Freezing one spin at a time: a lower bound for an acyclic C₁₁H₁₃ anion in the Hubbard model

The neutral parent is C₁₁H₁₃, with the SMILES [CH2]C(=C)C(=C)C(C=C)=C([CH2])[CH2]. Its 11 carbons, numbered in that order, have one π orbital each, and the 10 bonds are 1–2–3, 4–5, 6–7–8, 9–10, 2–4, 4–6, 6–9 and 9–11. The Hamiltonian is H = −t Σ hᵢⱼ + U Σ nᵢ↑nᵢ↓, where hᵢⱼ = Σσ (c†ᵢσ cⱼσ + h.c.) hops along a bond. Here t = 1 and U = 1, so energies are in units of t.

We bound E₀, the lowest energy of this finite lattice model with 12 π electrons, from below using only 11×11 matrices.

Bounds are rounded outwards (lower ones down, upper ones up), unless marked “about”. Gaps and percentages come from the printed numbers.

The Hückel levels are ±2.243, ±1.693, ±1.192, ±0.827 and 0 (three times), so 12 free electrons leave an open shell, with four in the three orbitals at 0. Minimizing the one-body part and the interaction separately gives about −10.91. From above, the best determinant found, which breaks spin symmetry with |n↑ − n↓| up to 0.57, gives −8.886 and a Lanczos vector of spin 0 over 213,444 determinants gives E₀ ≤ −9.060, a correlation energy of 0.174.

Every multiplet has a state with six electrons of each spin. Write H = H↑ + H↓, where H↑ has the up spins' one-body terms and half of the interaction. The down electrons don't move in H↑ (a Falicov–Kimball model), so its minimum is found by freezing them on six atoms, raising those by 0.5, and filling the lowest six levels. H↓ has the same minimum. There are 462 patterns, in 245 symmetry classes, and all were bounded in interval arithmetic in 0.02 s. These are the lowest eight and the highest two. A bond is cut if just one of its ends holds a frozen electron.

frozen on | equivalent patterns | bonds cut | moving electrons there | energy ≥
{1, 2, 3, 4, 7, 9} | 1 | 7 | 2.21 | −4.7780
{2, 5, 6, 7, 8, 9} | 1 | 7 | 2.28 | −4.7422
{2, 4, 5, 6, 8, 9} | 1 | 6 | 2.28 | −4.7419
{2, 4, 7, 9, 10, 11} | 1 | 7 | 2.29 | −4.7392
{1, 3, 4, 6, 7, 9} | 1 | 7 | 2.29 | −4.7237
{1, 3, 4, 7, 8, 9} | 1 | 9 | 2.31 | −4.7186
{1, 3, 4, 5, 7, 9} | 1 | 9 | 2.33 | −4.7162
{1, 2, 3, 4, 8, 9} | 1 | 6 | 2.32 | −4.7130
{1, 3, 5, 6, 10, 11} | 1 | 8 | not unique | −4.3672
{1, 3, 5, 8, 10, 11} | 1 | 6 | not unique | −4.3625

With {1, 2, 3, 4, 7, 9} frozen, the filled levels are −1.957, −1.317, −0.949, −0.554 and 0 (twice), and the next is 0.500. Before rounding, the filled levels add up to the table's first energy, so E₀ ≥ 2×(−4.7780) = −9.5560. That closes 73% of the distance from −10.91 to the upper bound and leaves 285% of the correlation energy.

Nothing yet makes the frozen and the moving electrons share one density, as the two spins do at Sᶻ = 0 in any multiplet. Adding Σ wᵢ(nᵢ↑ − nᵢ↓) to H↑ and subtracting it from H↓ leaves H unchanged, and keeps the halves mirror images. A moving electron now pays wᵢ and a frozen one −wᵢ. The table gives mean densities per spin and atom for the pattern above, each rounded on its own, and tuned values of w, with w₁ = 0.

equivalent atoms | frozen | moving | trial state | w
1, 3 | 1 | 0.23 | 0.50 | 0
2 | 1 | 0.50 | 0.50 | −0.1
4 | 1 | 0.41 | 0.52 | −0.1
5 | 0 | 0.73 | 0.62 | −0.03
6 | 0 | 0.69 | 0.63 | −0.05
7 | 1 | 0.40 | 0.52 | −0.1
8 | 0 | 0.72 | 0.62 | −0.03
9 | 1 | 0.42 | 0.51 | −0.1
10, 11 | 0 | 0.82 | 0.54 | 0.01

lowest patterns now | bonds cut | filled levels' sum ≥ | Σw over the pattern | energy ≥
{1, 3, 4, 5, 8, 9} | 8 | −4.9039 | −0.26 | −4.6439
{1, 2, 5, 8, 10, 11} | 6 | −4.7836 | −0.14 | −4.6436
{1, 2, 4, 8, 10, 11} | 6 | −4.8522 | −0.21 | −4.6422
{1, 4, 6, 8, 10, 11} | 8 | −4.8006 | −0.16 | −4.6406
{1, 3, 4, 7, 8, 9} | 9 | −4.9701 | −0.33 | −4.6401
{1, 2, 5, 7, 10, 11} | 7 | −4.8499 | −0.21 | −4.6399

So E₀ ≥ 2×(−4.6439) = −9.2878, and the gap shrinks by 54%, to 131% of the correlation energy. For other U and electron numbers N the same steps give:

U | N | a lowest pattern at w = 0 | bonds cut | E₀ ≥ | with tuned w | E₀ ≤ (determinant)
−4 | 12 | {2, 5, 6, 8, 10, 11} | 10 | −30.551 | −30.337 | −28.604
0.5 | 12 | {1, 2, 3, 4, 7, 9} | 7 | −10.696 | −10.561 | −10.386
2 | 12 | {1, 2, 3, 4, 7, 9} | 7 | −7.478 | −7.027 | −6.009
4 | 12 | {1, 2, 3, 4, 7, 9} | 7 | −3.956 | −3.316 | −1.462
8 | 12 | {1, 2, 3, 4, 7, 9} | 7 | 1.675 | 2.324 | 4.497
16 | 12 | {2, 4, 5, 6, 7, 9} | 5 | 10.890 | 11.371 | 13.376
1 | 10 | {5, 6, 8, 10, 11} | 7 | −10.556 | −10.288 | −9.886
1 | 14 | {2, 4, 5, 6, 7, 8, 9} | 4 | −8.082 | −7.536 | −7.334